Freezing one spin at a time: a lower bound for an acyclic C₁₄H₁₆ dication in the Hubbard model

The neutral parent is C₁₄H₁₆, with the SMILES C=CC=CC=CC=CC=C(C=C)C=C. Its 14 carbons, numbered in that order, have one π orbital each, and the 13 bonds are 1–2–…–12, 13–14 and 10–13. The Hamiltonian is H = −Σ tᵢⱼhᵢⱼ + U Σ nᵢ↑nᵢ↓, where hᵢⱼ = Σσ (c†ᵢσ cⱼσ + h.c.) hops along a bond. The hopping tᵢⱼ is 0.9 on 2–3, 4–5, 6–7, 8–9, 10–11 and 10–13, and 1.1 on the other bonds, with U = 1.

We bound E₀, the lowest energy of this finite lattice model with 12 π electrons, from below using only 14×14 matrices.

Bounds are rounded outwards (lower ones down, upper ones up), unless marked “about”. Gaps and percentages come from the printed numbers.

The Hückel levels are ±2.037, ±1.862, ±1.572, ±1.175, ±1.100, ±0.729 and ±0.347, so 12 free electrons close a shell below a gap of 0.382. Minimizing the one-body part and the interaction separately gives about −16.95. From above, the best determinant found gives −14.361 and a matrix-product state of bond dimension 200 gives E₀ ≤ −14.606, a correlation energy of 0.245.

Every multiplet has a state with six electrons of each spin. Write H = H↑ + H↓, where H↑ has the up spins' one-body terms and half of the interaction. The down electrons don't move in H↑ (a Falicov–Kimball model), so its minimum is found by freezing them on six atoms, raising those by 0.5, and filling the lowest six levels. H↓ has the same minimum. There are 3,003 patterns, in 1,839 symmetry classes, and all were bounded in interval arithmetic in 0.2 s. These are the lowest eight and the highest two. A bond is cut if just one of its ends holds a frozen electron.

frozen on | equivalent patterns | bonds cut | moving electrons there | energy ≥
{5, 7, 9, 10, 12, 14} | 1 | 9 | 1.83 | −7.4246
{3, 5, 7, 10, 12, 14} | 1 | 11 | 1.87 | −7.4194
{1, 3, 5, 10, 12, 14} | 1 | 10 | 1.87 | −7.4154
{1, 5, 7, 10, 12, 14} | 1 | 10 | 1.86 | −7.4148
{1, 3, 5, 8, 10, 12} | 2 | 11 | 1.88 | −7.4143
{3, 7, 9, 10, 12, 14} | 1 | 9 | 1.85 | −7.4134
{1, 7, 9, 10, 12, 14} | 1 | 8 | 1.83 | −7.4123
{5, 7, 8, 10, 12, 14} | 1 | 9 | 1.88 | −7.4118
{1, 2, 11, 12, 13, 14} | 1 | 3 | 2.42 | −7.1919
{2, 4, 11, 12, 13, 14} | 1 | 6 | 2.37 | −7.1912

With {5, 7, 9, 10, 12, 14} frozen, the filled levels are −1.798, −1.706, −1.421, −1.022, −0.878 and −0.600, and the next is 0.004. Before rounding, the filled levels add up to the table's first energy, so E₀ ≥ 2×(−7.4246) = −14.8492. That closes 90% of the distance from −16.95 to the upper bound and leaves 99% of the correlation energy.

Nothing yet makes the frozen and the moving electrons share one density, as the two spins do at Sᶻ = 0 in any multiplet. Adding Σ wᵢ(nᵢ↑ − nᵢ↓) to H↑ and subtracting it from H↓ leaves H unchanged, and keeps the halves mirror images. A moving electron now pays wᵢ and a frozen one −wᵢ. The table gives mean densities per spin and atom for the pattern above, each rounded on its own, and tuned values of w, with w₁ = 0.

equivalent atoms | frozen | moving | trial state | w
1 | 0 | 0.47 | 0.42 | 0
2 | 0 | 0.50 | 0.48 | 0.04
3 | 0 | 0.45 | 0.40 | −0.01
4 | 0 | 0.51 | 0.45 | 0.03
5 | 1 | 0.33 | 0.40 | 0.01
6 | 0 | 0.56 | 0.43 | 0
7 | 1 | 0.30 | 0.41 | 0
8 | 0 | 0.52 | 0.41 | 0.01
9 | 1 | 0.31 | 0.43 | 0
10 | 1 | 0.31 | 0.39 | 0
11, 13 | 0 | 0.57 | 0.48 | 0.04
12, 14 | 1 | 0.29 | 0.42 | 0

lowest patterns now | bonds cut | filled levels' sum ≥ | Σw over the pattern | energy ≥
{1, 3, 4, 6, 8, 11} | 9 | −7.2849 | 0.07 | −7.3549
{2, 5, 7, 8, 11, 13} | 10 | −7.2139 | 0.14 | −7.3539
{2, 5, 7, 8, 10, 12} | 10 | −7.2938 | 0.06 | −7.3538
{2, 4, 5, 8, 11, 13} | 10 | −7.1832 | 0.17 | −7.3532
{2, 5, 7, 8, 10, 11} | 9 | −7.2526 | 0.1 | −7.3526
{2, 5, 7, 10, 12, 14} | 11 | −7.3026 | 0.05 | −7.3526

So E₀ ≥ 2×(−7.3549) = −14.7098, and the gap shrinks by 57%, to 42% of the correlation energy. For other U and electron numbers N the same steps give:

U | N | a lowest pattern at w = 0 | bonds cut | E₀ ≥ | with tuned w | E₀ ≤ (determinant)
−4 | 12 | {2, 4, 6, 8, 11, 13} | 12 | −32.655 | −32.327 | −29.842
0.5 | 12 | {3, 5, 7, 10, 12, 14} | 11 | −15.830 | −15.755 | −15.654
2 | 12 | {5, 7, 9, 10, 12, 14} | 9 | −13.227 | −13.019 | −11.787
4 | 12 | {1, 7, 9, 10, 12, 14} | 8 | −11.050 | −10.727 | −7.947
8 | 12 | {1, 3, 4, 6, 12, 14} | 7 | −9.043 | −8.605 | −5.263
16 | 12 | {1, 2, 4, 5, 12, 14} | 5 | −7.794 | −7.367 | −4.230
1 | 10 | {1, 3, 4, 9, 12} | 6 | −14.203 | −13.988 | −13.665
1 | 14 | {1, 3, 5, 7, 9, 11, 13} | 13 | −14.601 | −14.601 | −14.143